Stability against breakup of charges (+3, −1, −2, −1) of masses (3, 3, 3, 1) in a plane

Four point charges move in a continuous plane, with H = Σ pᵢ²/2mᵢ + Σᵢ<ⱼ qᵢqⱼ/rᵢⱼ and ħ = 1. Particles 1 to 4 have charges +3, −1, −2, −1 and masses 3, 3, 3, 1. E is the bottom of the spectrum, at zero total momentum. Labels such as 12 name groups of particles. Is there a bound state, and by how much?

All bounds are rounded outwards (lower ones down, upper ones up). Percentages come from the printed numbers and, except the first trial function's, are rounded down.

By the HVZ theorem the continuum starts at the lowest breakup into two fragments. A trial energy proves binding only against lower bounds on those. A fragment with no attraction counts as 0, and a pair with attraction −g/r and ν = 1/mᵢ + 1/mⱼ has −2g²/ν. Triples are bounded below by a verified local energy (Barta) or by their pairs. Upper bounds come from Gaussians or from their own breakups. Rounded outwards:
12: g = 3, ν = 2/3, energy −27
13: g = 6, ν = 2/3, energy −108
14: g = 3, ν = 4/3, energy −13.5
123: [−114.1504, −113.5528], at least 5.1% below its pair 13
124: [−34.7188, −34.5389], at least 27% below its pair 12
134: [−110.4295, −109.9198], at least 1.7% below its pair 13

The breakups are:
fragments | their charges | energy
123 + 4 | 0, −1 | [−114.1504, −113.5528]
134 + 2 | 0, −1 | [−110.4295, −109.9198]
13 + 24 | +1, −2 | −108
124 + 3 | +1, −2 | [−34.7188, −34.5389]
12 + 34 | +2, −3 | −27
14 + 23 | +2, −3 | −13.5
234 + 1 | −4, +3 | 0
The lowest is 123 + 4.

A first trial function is exp(−Σ aᵢⱼrᵢⱼ²), with a₁₂ = 4.2, a₁₃ = 130, a₁₄ = 0.054 and the rest zero. Its kinetic energy is Σaν ≈ (4.2 × 2/3 + 130 × 2/3 + 0.054 × 4/3) ≈ 89.5. Each ⟨1/r⟩ is √(2π/Ω), where Ω is the pair's resistance in a network of conductances aᵢⱼ: Ω₁₂ = 0.2381, Ω₁₃ = 0.007692, Ω₁₄ = 18.52, Ω₂₃ = 0.2458, Ω₂₄ = 18.76, Ω₃₄ = 18.53. The potential energy is −3 × 5.137 − 6 × 28.58 − 3 × 0.5825 + 2 × 5.056 + 0.5787 + 2 × 0.5823 ≈ −176.8. The total, about −87.3, is 24% short of −114.1504.

Sums of such Gaussians, with every aᵢⱼ locally optimized as a random search adds terms, under a growing cap on their widths, give in ball arithmetic the upper bounds U. Margins are relative, and rounded down.
Gaussians | U | margin below −114.1504 | below −113.5528 (no proof) | seconds
1 | −87.92 | −23.0% | −22.6% | 0.2
3 | −109.66 | −3.94% | −3.43% | 0.4
8 | −112.75 | −1.23% | −0.707% | 0.7
20 | −113.4901 | −0.579% | −0.0553% | 1.4
60 | −113.5550 | −0.522% | 0.00193% | 3.1
200 | −113.5567 | −0.521% | 0.00343% | 11

The best U is 0.0039 below the fragments' own upper bound, but two upper bounds prove nothing. Binding stays unproved until 123 + 4 can be shown to lie above −113.5567. A separate splitting of H into triples gives E ≥ −114.54, so the binding energy is at most 0.988.

In the last trial state (⟨1/r⟩ is rounded so as to raise the energy, and ⟨r⟩ is uncertified):
pairs | qᵢqⱼ | ⟨1/r⟩ | ⟨r⟩ | ⟨r⟩ of the pair alone
12 | −3 | 10.579 | 0.201 | 0.111
13 | −6 | 35.493 | 0.0567 | 0.0556
14 | −3 | 0.084654 | 22.0 | 0.222
23 | +2 | 8.7941 | 0.206 | –
24 | +1 | 0.083003 | 22.0 | –
34 | +2 | 0.084317 | 22.0 | –